Relaxation rate of a birth–death process with cooperatively repressed production

A count n = 0, 1, 2, … rises by one at rate b(n) = 100/(n² + 1) (cooperatively repressed production) and falls by one at rate d(n) = 12 min(n, 2) + 0.5 max(n − 2, 0) (service + impatience). Bound the generator's gap Δ, with no cut-off on n.

Bounds are rounded outwards (lower ones down, upper ones up), and the constant B in Hardy's inequality is rounded up. Percentages come from the printed bounds.

For any observable f, the differences f(n+1) − f(n) decay under a tridiagonal matrix whose row n is −d(n), a(n) = b(n) + d(n+1), −b(n+1). Constants drop out, so its lowest level is Δ. A positive trial vector with successive ratios v(n) gives Chen's Barta-type bound Δ ≥ inf κ(n), κ = a(n) − d(n)/v(n−1) − b(n+1)v(n).
With v = 1, κ = (n⁴ + 2n³ + 3n² + 402n + 202)/[2(n² + 1)(n² + 2n + 2)] for n ≥ 2, and runs 62, 42, 10.5, 157/34, 2.54, 1.64, …. Its infimum is the limit n → ∞, so Δ ≥ 1/2.
With v = 2, κ = (n⁵ + 50n⁴ + 99n³ − 254n² + 898n + 96)/[4(n² + 1)(n² + 2n + 2)] for n ≥ 2, and runs 12, 28, 12.5, 747/68, 11.2, 11.7, …. Its least value is at n = 3, so Δ ≥ 747/68.

From π(n+1)/π(n) = b(n)/d(n+1), the equilibrium π runs 0.021, 0.173, 0.361, 0.295, 0.118, 0.027, 0.0040, …, with median 2. Hardy's inequality gives Δ ≥ 1/(4B), where B is the largest product of a tail's probability and the resistance Σ1/(πb) between it and the median. From the unrounded π, the largest on each side are 0.1942 × 0.1153 for n ≤ 1 and 0.1496 × 0.4775 for n ≥ 4. So Δ ≥ 1/(4 × 0.0715) ≥ 3.49.

To force κ ≥ x, take p(n) = b(n+1)v(n) from the pivots p(n) = a(n) − x − b(n)d(n)/p(n−1):
n | b | d | a | p at x = 12, rounded down | at 12.1, up
0 | 100 | 0 | 112 | 100 | 99.9
1 | 50 | 12 | 74 | 56 | 55.9
2 | 20 | 24 | 44.5 | 23.9 | 23.9
3 | 10 | 24.5 | 35 | 12.7 | 12.7
4 | 100/17 | 25 | 1067/34 | 7.8 | 7.71
5 | 50/13 | 25.5 | 388/13 | 5.27 | 5.03
6 | 100/37 | 26 | 2161/74 | 3.86 | 3.14
7 | 2 | 26.5 | 29 | 3.26 | 0.0211
8 | 20/13 | 27 | 755/26 | – | −1951
As p(7) ≥ 2b(8), continue with v = 2. Then κ(8 + j) − 12 ≥ (j⁵ + 42j⁴ + 707j³ + 5562j² + 19586j + 23440)/[4(j² + 18j + 82)(j² + 16j + 65)] ≥ 0, so Δ ≥ 12. The pivot −1951 shows that a finite block has a level at or below 12.1, so Δ ≤ 12.1.

The same two tests, with x optimized:
pivots kept | tail v | Δ ≥ | Δ ≤ | width over the best upper bound | seconds
2 | 2 | 10.9 | 62.1 | 426% | 0.2
3 | 2 | 10.9 | 31.1 | 168% | 0.2
5 | 21/10 | 11.90 | 14.6 | 22% | 0.2
6 | 2 | 11.991 | 12.84 | 7.1% | 0.2
8 | 11/6 | 12.0278 | 12.072 | 0.37% | 0.2
9 | 9/5 | 12.0282 | 12.0350 | 0.057% | 0.2
11 | 7/4 | 12.0283 | 12.0284 | <0.001% | 0.2

So 12.0283 ≤ Δ ≤ 12.0284, a width of under 0.001% of the upper bound. Hardy reaches 29% of that bound, and v = 2 reaches 91%. The test function n has ⟨b⟩/Var n ≈ 21.7/1.17, about 1.54 times that bound (uncertified).